The low levels of LiH₄⁶⁺ as a trigonal bipyramid

Nuclei 1–3 (charge 1) are at height z = 0, 0.36 from the z axis, at azimuths 0°, 120° and 240°; nucleus 4 (charge 1) is at (0,0,0.72); nucleus 5 (charge 3) is at (0,0,−0.72). They are held fixed. An electron in ℝ³, at distances r₁, …, r₅ from them, has H = −½Δ − 1/r₁ − 1/r₂ − 1/r₃ − 1/r₄ − 3/r₅ in atomic units. Which levels lie below −2, and in what order?

Bounds are rounded outwards (lower ones down, upper ones up). Gaps come from the printed bounds, as does the estimate's percentage error, which is rounded down.

The point group C₃v makes the sites within {1–3} equivalent. Its 3 symmetry sectors are named here by a function that belongs to each, about the centroid, (s) being the invariant one and φ the azimuth; (x,y) is 2-fold. The second level of (s) is called 2(s). One s orbital on each of the 5 sites spans 3×(s) and (x,y), and the 15 p orbitals span 4×(s), 5×(x,y) and (sin 3φ).

Charge 3 alone has shells at −9/2, −9/8 and −1/2, and the others add −4.42 at its site. First-order perturbation theory within each shell is uncertified, and its states needn't resemble the true ones. Matched to each sector's levels by rank, it puts 1(s) near −8.819, 2(s) near −4.523, 1(x,y) near −3.624, 3(s) near −3.038, 4(s) near −1.937, 5(s) near −1.901, 2(x,y) near −1.852, 3(x,y) near −1.775 and 4(x,y) near −1.688.

By Birman–Schwinger, the levels below −(2)²/2 are as many as the eigenvalues above 2 of Σ ZᵢPᵢₙ/n, where Zᵢ is site i's charge and Pᵢₙ projects on its shell n of Sturmians (hydrogen orbitals with exponent 2) in the inner product of −½Δ + 2. Past shell N, replacing 1/n by 0 can only lower that count, and by 1/(N+1) only raise it. The larger count is finite once 7/(N+1) < 2, from N = 3 on. Interval arithmetic gives these numbers of levels in each sector, and of states in all:
N | (s) | (x,y) | others | states | time
2 | ≥2 | ≥1 | ≥0 | ≥4 | 20 ms
3 | 4–7 | 1–4 | 0 | 6–15 | 40 ms
4 | 5 | 4 | 0 | 13 | 50 ms
So exactly 13 states, not counting spin, lie below −2.

Moving the exponent from 2 until a count changes encloses each level E.
level | N=4 (0.4 s) | N=8 (1.1 s) | N=12 (9.0 s) | functions | last gap/(−E)
1(s) | [−9.49, −9.08] | [−9.367, −9.298] | [−9.350, −9.325] | 664 | 0.3%
2(s) | [−6.41, −5.95] | [−6.284, −6.219] | [−6.269, −6.245] | 664 | 0.4%
3(s) | [−3.69, −3.48] | [−3.644, −3.630] | [−3.6408, −3.6372] | 664 | 0.1%
4(s) | [−3.40, −2.86] | [−3.220, −3.143] | [−3.200, −3.174] | 664 | 0.8%
5(s) | [−2.70, −2.37] | [−2.619, −2.587] | [−2.6108, −2.6010] | 664 | 0.4%
1(x,y) | [−4.64, −4.52] | [−4.6184, −4.6112] | [−4.617, −4.615] | 1078 | 0.04%
2(x,y) | [−2.77, −2.56] | [−2.7331, −2.7237] | [−2.7315, −2.7297] | 1078 | 0.07%
3(x,y) | [−2.491, −2.395] | [−2.4771, −2.4743] | [−2.47661, −2.47622] | 1078 | 0.02%
4(x,y) | [−2.31, −2.12] | [−2.2633, −2.2533] | [−2.2614, −2.2592] | 1078 | 0.1%
Of 20 pairs of levels in different sectors, these columns order 18, 20 and 20. N = 12 proves 1(s) < 2(s) < 1(x,y) < 3(s) < 4(s) < 2(x,y) < 5(s) < 3(x,y) < 4(x,y).

The first excitation, to 2(s), costs between 3.05 and 3.11. The first-order estimate wrongly puts 5(s) below 2(x,y). The estimate −1.937 for 4(s) is at least 38% too high.

With all lengths times 2, N = 12 gives 1(s) in [−6.81, −6.68], 2(s) in [−4.697, −4.673], 1(x,y) in [−3.4833, −3.4785], 3(s) in [−3.112, −3.089], 4(s) in [−2.678, −2.642], 2(x,y) in [−2.5325, −2.5238], 5(s) in [−2.2276, −2.2187], 3(x,y) in [−2.1374, −2.1360] and 4(x,y) in [−1.8648, −1.8616]. So these levels have the same order at both sizes.